The order of the low levels of BeLiH⁶⁺ (equilateral triangle, R = 1 bohr)

Two electrons move in the continuum around fixed nuclei: Be, Li and H form an equilateral triangle of side R, where R = 1. In atomic units Ĥ = h₁ + h₂ + 1/r₁₂, with h = −∇²/2 − 4/r_Be − 3/r_Li − 1/r_H. Energies omit the nuclear repulsion, 3/1 + 4/1 + 12/1 = 19. The point group is Cs, with Be at (0.45, 0, 0), Li at (−0.52, 0.24, 0) and H at (−0.24, −0.72, 0). Levels are numbered 1¹A′, 2¹A′, … in each sector. How much of their order can be proved?

Bounds are rounded outwards (lower ones down, upper ones up). Gaps come from the printed numbers.

The states of h below −2.62 are counted by the eigenvalues above 1 of its Birman–Schwinger kernel. Expanding that in 1518 Sturmians, with a bound on the rest, shows that eigenvalue number 14 is at most 0.95, so there are only 13: 9×a′ + 4×a″. Gaussian orbitals |i⟩ approximate those, and 6×a′ + 2×a″ more allow for correlation. Bounds on their residuals prove h ≥ Σ eᵢ|i⟩⟨i| − 2.62(1 − P), where P projects on all 21. These are the main ones used below, with their radius about the centre of charge, their mean inverse distance from each kind of centre (which shows where they sit) and their e:

orbital | √⟨r²⟩ | ⟨1/r_Be⟩ | ⟨1/r_Li⟩ | ⟨1/r_H⟩ | e
1a′ | 0.582 | 3.74 | 1.21 | 1.06 | −12.207
2a′ | 0.737 | 1.47 | 2.97 | 1.03 | −9.063
3a′ | 0.970 | 1.17 | 1.09 | 1.69 | −5.956
1a″ | 1.02 | 1.18 | 1.03 | 0.91 | −5.422
4a′ | 1.4 | 1.11 | 0.77 | 0.72 | −4.525
5a′ | 1.2 | 1.18 | 1.22 | 0.88 | −4.200

Without repulsion a configuration has its bare energy, the sum of its e. A state with an electron outside P is only known to lie above −12.207 − 2.62 = −14.827, a ceiling on every bound from these orbitals. Bazley's projection restores part of the repulsion: by Cauchy–Schwarz, 1/r₁₂ is at least the operator that is (Q r₁₂ Q)⁻¹ on a set Q of configurations and 0 elsewhere, so that replacement lowers every level. Here Q holds all 441 products, and the true Ĥ in the same space gives upper bounds (12 s). Each gap is relative to the level's distance below the one-electron ion at −12.200.

level | leading configuration (uncertified) | its bare energy | lower | upper | gap
1¹A′ | (1a′)² 95% | −12.207 − 12.207 = −24.414 | −22.467 | −22.288 | 1.8%
1³A′ | 1a′ 2a′ over 99% | −12.207 − 9.063 = −21.270 | −20.263 | −20.236 | 0.34%
2¹A′ | 1a′ 2a′ 94% | −12.207 − 9.063 = −21.270 | −19.834 | −19.687 | 2.0%
2³A′ | 1a′ 3a′ 99% | −12.207 − 5.956 = −18.163 | −17.177 | −17.144 | 0.67%
3¹A′ | 1a′ 3a′ 96% | −12.207 − 5.956 = −18.163 | −17.053 | −16.986 | 1.4%
1³A″ | 1a′ 1a″ 98% | −12.207 − 5.422 = −17.629 | −16.641 | −16.609 | 0.73%
4¹A′ | (2a′)² 94% | −9.063 − 9.063 = −18.126 | −16.533 | −16.373 | 3.8%
1¹A″ | 1a′ 1a″ 97% | −12.207 − 5.422 = −17.629 | −16.524 | −16.457 | 1.6%
3³A′ | 1a′ 4a′ 98% | −12.207 − 4.525 = −16.732 | −15.906 | −15.868 | 1.0%
5¹A′ | 1a′ 4a′ 93% | −12.207 − 4.525 = −16.732 | −15.816 | −15.730 | 2.4%
4³A′ | 1a′ 5a′ 95% | −12.207 − 4.200 = −16.407 | −15.508 | −15.428 | 2.5%

The same calculation puts every other level at −15.414 or above, so exactly 6·1 + 5·3 = 21 states lie lower, counting each level's spin and spatial degeneracy. The proved order is 1¹A′ < 1³A′ < 2¹A′ < 2³A′ < 3¹A′ < 1³A″ < {4¹A′, 1¹A″} < 3³A′ < 5¹A′ < 4³A′, with overlapping enclosures in braces. Repulsion puts 1³A″ below 4¹A′, although 1a′ 1a″ starts 0.497 above (2a′)².

Separate Temple–Lehmann bounds with correlated Gaussians narrow 1¹A′ to [−22.299406, −22.299246], 1³A′ to [−20.238177, −20.238044] and 1³A″ to [−16.61614, −16.61318].

Where one configuration makes up at least half of both a triplet and a singlet of the same symmetry, the best of these enclosures test Hund's rule. The means are those of the pure configuration in each spin:

configuration | levels | ⟨r₁₂⟩ | ⟨1/r₁₂⟩ | singlet − triplet | lower level
1a′ 2a′ | 1³A′, 2¹A′ | 1.08, 0.889 | 1.04, 1.57 | [0.404044, 0.551177] | triplet
1a′ 3a′ | 2³A′, 3¹A′ | 1.12, 1.02 | 1.04, 1.25 | [0.091, 0.191] | triplet
1a′ 1a″ | 1³A″, 1¹A″ | 1.12, 1.02 | 1.05, 1.26 | [0.08918, 0.15914] | triplet
1a′ 4a′ | 3³A′, 5¹A′ | 1.33, 1.30 | 0.885, 1.06 | [0.052, 0.176] | triplet